Cutting the dianion of biphenylene into fragments: lower bounds in the Hubbard model

The neutral parent is C₁₂H₈, with the SMILES C1=CC=C2C(=C1)C1=CC=CC=C21. Its 12 carbons, numbered in that order, have one π orbital each, and the 14 bonds are 1–2–3–4–5–6, 7–8–9–10–11–12, 1–6, 4–12, 5–7 and 7–12. The Hamiltonian is H = −t Σ hᵢⱼ + U Σ nᵢ↑nᵢ↓, where hᵢⱼ = Σσ (c†ᵢσ cⱼσ + h.c.) hops along a bond. Here t = 1 and U = 12, so energies are in units of t.

We bound E₀, the lowest energy of this finite lattice model with 14 π electrons, using interacting pieces of at most six atoms.

Bounds are rounded outwards (lower ones down, upper ones up, after a tiny safety margin that can shift even round values). Gaps and percentages come from the printed numbers.

From above, the best determinant found, with Sᶻ = 2, gives 19.220 and a Lanczos vector of spin 0 over 627,264 determinants gives E₀ ≤ 17.415, with a hopping energy of −8.71. For a lower bound, put xᵢ = nᵢ − 1 and qᵢ = xᵢ²/2. Since Σxᵢ = 2, the on-site terms equal 12Σqᵢ + 12, and any multiple μ(Σxᵢ − 2) can be subtracted. If H is cut into pieces, E₀ is at least the sum of their lowest eigenvalues, each taken over all electron numbers N and spins S (Anderson's bound).

Start with the bonds. Each term is shared equally among those of the 14 pieces that contain it. Here μ = 5.4, which leaves a constant of 22.8. Like pieces share a row.

piece | how many | N, S | energy ≥
−h₁₂ + 6(q₁ + q₂) − 2.7(x₁ + x₂) | 6 | 3, 1/2 | −0.701
−h₃₄ + 6q₃ + 4q₄ − 2.7x₃ − 1.8x₄ | 4 | 3, 1/2 | −0.752
−h₄₅ + 4(q₄ + q₅) − 1.8(x₄ + x₅) | 4 | 2, 0 | −0.829

So E₀ ≥ 22.8 − 6×0.701 − 4×0.752 − 4×0.829 = 12.270. The pieces' ground states disagree: ⟨q₄⟩ is 0.073 in {4, 5} but 0.262 in {3, 4} (the symmetry-averaged trial state has 0.135). Moving a little of a term to the piece where it contributes the higher energy raises the sum.

The next table tunes the shares, then adds a free-electron piece that spans the whole graph (its minimum is −Σ|one-electron levels|), and then lets overlapping pieces trade terms Sᵢ·Sⱼ, xᵢxⱼ and longer hops that cancel in the sum. Each entry has its own tuned μ.

pieces | how many | atoms in each | equal | tuned | free piece | trades | gap/hopping energy | seconds
bonds | 14 | 2 | 12.60 | 12.74 | 13.21 | 13.21 | 48% | 0.6
stars (an atom and its neighbours) | 12 | 3–4 | 15.10 | 15.76 | 15.76 | 15.77 | 19% | 1.0
connected triples | 20 | 3 | 14.52 | 14.95 | 14.96 | 15.18 | 26% | 1.2
squares and hexagons | 3 | 4–6 | 16.44 | 16.47 | 16.47 | 16.47 | 11% | 3.7
connected sets of four | 31 | 4 | 14.92 | 16.18 | 16.18 | 16.23 | 14% | 7.4
bonds with all their neighbours | 14 | 4–6 | 15.65 | 16.52 | 16.52 | 16.57 | 9.7% | 19

For the bonds with all their neighbours, the three steps remove 49%, 0% and 3% of the equal shares' gap.

Here is a whole certificate on the bonds with all their neighbours, with the shares from the column “tuned” rounded. Here μ = 4.5, which leaves a constant of 21. Six pieces are left with no terms. Copies are images under the symmetries of H. A piece's slack is its mean in the symmetry-averaged trial state less its bound.

piece | copies | N, S | energy ≥ | slack
−0.5h₁₂ − h₂₃ − 0.6h₃₄ + 2.9q₁ + 9.1q₂ + 9.8q₃ + 3.1q₄ − 1.05x₁ − 3.45x₂ − 3.6x₃ − 1.2x₄ | 4 | 5, 1/2 | −0.662 | 0.133
−0.2(h₃₄ + h₅₆ + h₇,₁₂) − 0.3h₄₅ − 0.25(h₄,₁₂ + h₅₇) + 1.1(q₃ + q₆) + 3.1(q₄ + q₅) + 1.35(q₇ + q₁₂) − 0.45(x₃ + x₆) − 1.15(x₄ + x₅) − 0.5(x₇ + x₁₂) | 2 | 7, 1/2 | −0.473 | 0.106
−0.2(h₃₄ + h₅₇ + h₁₁,₁₂) − 0.25(h₄₅ + h₇,₁₂) − 0.3h₄,₁₂ + 1.1(q₃ + q₁₁) + 3.1(q₄ + q₁₂) + 1.35(q₅ + q₇) − 0.45(x₃ + x₁₁) − 1.15(x₄ + x₁₂) − 0.5(x₅ + x₇) | 2 | 7, 1/2 | −0.473 | 0.106

So E₀ ≥ 21 − 4×0.662 − 2×0.473 − 2×0.473 = 16.460. The slacks of all copies add up to 0.956, which is this certificate's gap up to rounding, and 56% of that lies in the piece on {1, 2, 3, 4} and its images. The best entry in the table of all the cuts gives 16.57 ≤ E₀ ≤ 17.415.